Weighted clusters for the spin-1 bilinear-biquadratic model on a modulated kagome lattice, J = (0.2, 0.5, 1), b = 1.5

Spins 1 sit on an infinite kagome lattice with a periodic pattern of couplings. Its 2D cell has three sites (A1, A2, B), and B(−1,1) is B shifted by (−1,1) cells. Each cell's six bonds form three symmetry classes:
class 1, J₁ = 0.2: A1–B(−1,1), A2–B (making three-site paths)
class 2, J₂ = 0.5: A1–A2, A1–A2(0,1) (making chains)
class 3, J₃ = 1: A1–B, A2–B(−1,0) (making three-site paths)
H = Σ J [Sᵢ·Sⱼ + b (Sᵢ·Sⱼ)²] counts each bond once, with b = 1.5 and ħ = 1. Bound the ground-state energy per site, e.

Bounds are rounded outwards (lower ones down, upper ones up). Gaps and percentages come from the printed numbers.

Let c₁, c₂, c₃ be the means of ⟨S·S⟩ over each class and q₁, q₂, q₃ those of ⟨(S·S)²⟩ over each class. Then e = (2/15)c₁ + (1/3)c₂ + (2/3)c₃ + 0.2 q₁ + 0.5 q₂ + q₃. One bond has S·S = −2, −1, 1 at total spin 0, 1, 2, with levels 0.8, 0.1, 0.5 in class 1; 2, 0.25, 1.25 in class 2; 4, 0.5, 2.5 in class 3. Term by term, e ≥ (2/3) × 0.1 + (2/3) × 0.25 + (2/3) × 0.5 > 0.5666.

Any state bounds e from above. These repeat a unit along the given cell vectors, perhaps with commuting or disjoint gates on top, so that interval arithmetic can evaluate them on the infinite lattice.
optimized unit | repeated by | e ≤
three unentangled spins | (1,0) (0,1) | 1.7 + 10⁻⁶
one 9-site cluster | (3,−1) (0,1) | 1.2242
one 9-site cluster joined by three 3-site gates | (3,−1) (0,1) | 1.2012

For Anderson's cluster bound, spread one cell's total couplings, 0.4 for c₁, 1 for c₂, 2 for c₃, 0.6 for q₁, 1.5 for q₂ and 3 for q₃, over the matching terms in a cluster, to make an operator W. Averaged over its symmetry copies, ⟨W⟩ = 3e in the ground state, so e ≥ λ/3 for its lowest eigenvalue λ. The weights can be tuned, and other terms added with weights that cancel over equivalent places, since neither changes that average. These are six of 48 clusters tried with tuned weights, each the best trade-off of bound and simplicity in its size range, except V, picked as a weaker contrast:
I, A1 with three of its four neighbours: A1, A2(0,1), B(−1,1), B
II, A1 with three of its four neighbours and one further site: A1, A2, B, A2(0,1), A2(1,0)
III, B with its four neighbours and two further sites: B, A1, A2(1,0), A2, A1(1,−1), A1(1,0), A2(0,1)
IV, a class-3 bond with its five neighbours and one further site: A1, B, A2, A2(0,1), B(−1,1), A2(1,0), A1(1,−1), A1(1,0)
V, B with its four neighbours and three further sites: B, A1, A2(1,0), A1(1,0), A2(0,1), B(0,1), A2, A1(1,−1)
VI, B with its four neighbours and four further sites: B, A1, A2(1,0), A2, A1(1,−1), A1(1,0), A2(0,1), B(1,0), B(−1,1)

The table has certified lower bounds on e, with the number of free weights in brackets. The gap is from a row's best bound to the best trial state's energy, relative to 1.0655, that state's depth below the infinite-temperature energy 34/15.
cluster | sites | bonds by class | equal weights | tuned weights | added pair terms | added four-site terms | gap | seconds
I | 4 | 1+1+2 | 0.8681 | 0.9007 (2) | none free | none free | 28% | <0.1
II | 5 | 1+2+2 | 1.0274 | 1.0387 (4) | none free | none free | 15% | <0.1
III | 7 | 2+4+2 | 1.0713 | 1.0856 (2) | 1.0863 (4) | none free | 11% | 0.1
IV | 8 | 3+4+3 | 1.0171 | 1.0904 (14) | 1.0915 (26) | 1.0917 (74) | 10% | 15
V | 8 | 4+4+2 | 1.0203 | 1.0857 (4) | 1.0863 (6) | none free | 11% | 0.9
VI | 9 | 4+4+4 | 0.9909 | 1.0913 (6) | 1.0918 (8) | not run | 10% | 4
On VI, tuned weights close 48% of the gap from 0.9909 and added pair terms 0.24%.

Number the sites of III from 1 to 7. Each row's terms share its weight evenly.
for | terms | equal weight | mean in a ground state of that W | tuned weight
c₁ | 1–4, 1–5 | 0.4 | −0.332 | 0.4
c₂ | 2–4, 3–5 | 0.5 | −0.759 | 0.34
c₂ | 2–7, 3–6 | 0.5 | −0.386 | 0.66
c₃ | 1–2, 1–3 | 2 | −0.735 | 2
q₁ | 1–4, 1–5 | 0.6 | 1.180 | 0.6
q₂ | 2–4, 3–5 | 0.75 | 1.032 | 0.68
q₂ | 2–7, 3–6 | 0.75 | 1.103 | 0.82
q₃ | 1–2, 1–3 | 3 | 1.027 | 3
Equal weights let c₂ be −0.759 on 2–4 but −0.386 on the equivalent 2–7. Tuning gives these two terms the weights 0.17 and 0.33, and both means become −0.462 in a mixture of the tuned W's lowest states. For total Sᶻ = 0, 1, 2, 3, 4, W's lowest levels are 3.2569, 3.2571, 3.2735, 3.3203, 3.5962, and no other sector goes below the least of them. With these rounded weights, interval Cholesky factorization proves W ≥ 3.2569, so e ≥ 1.0856.

That optimum still tells apart operators that the lattice makes equivalent. Added terms equalize the set below, the best of up to four tried, using one of the two further free weights.
added terms | mean beforehand | weight
(S·S)² on 4–5 | 1.110 | −0.016
(S·S)² on 6–7 | 1.240 | 0.016
The eight earlier weights are now 0.4, 0.335, 0.665, 2, 0.6, 0.705, 0.795, 3. With this rounding, W ≥ 3.2581, so e ≥ 1.0860, a gain of 0.0004. The table's 1.0863 comes from a separate certificate, with all four free weights tuned to seven decimals.

The best lower bound is the table's entry for VI with added pair terms, whose certificate isn't printed. So 1.0918 ≤ e ≤ 1.2012, which is 0.4988 to 0.6082 below the unentangled state's 1.7. Diagonalizing 12 sites with periods (2,−2) (1,1) gives an uncertified 1.1163.
uncertified mean | optimum of cluster VI | best trial state | difference × coefficient in e
c₁ | −0.1820 | −0.0657 | 0.0155
c₂ | −0.4020 | −0.2143 | 0.0626
c₃ | −0.8097 | −0.8265 | −0.0112
q₁ | 1.2205 | 1.3035 | 0.0166
q₂ | 1.0659 | 1.1212 | 0.0277
q₃ | 1.0129 | 1.0110 | −0.0019
The last column adds up to 0.1093, which differs from cluster VI's gap of 0.1094 owing to rounding.

Retuning cluster IV, without added terms, at other values of b gives these bounds, beside some of its uncertified means:
b | e ≥ | q₁ | q₂ | q₃
0 | −1.2487 | 1.04 | 2.02 | 2.58
0.5 | −0.2070 | 1.20 | 1.57 | 1.34
1 | 0.4819 | 1.25 | 1.16 | 1.05
2 | 1.6814 | 1.19 | 1.04 | 1.01
2.5 | 2.2660 | 1.16 | 1.02 | 1.00
3.5 | 3.4258 | 1.13 | 1.01 | 1.00
Used as a trial state at another b, the original ground state has energy e + ((2/15)q₁ + (1/3)q₂ + (2/3)q₃)(b − 1.5), which can't be below that row's bound. Since e ≤ 1.2012, b = 0.5 gives (2/15)q₁ + (1/3)q₂ + (2/3)q₃ ≤ (−0.2070 − 1.2012)/(−1) ≤ 1.409.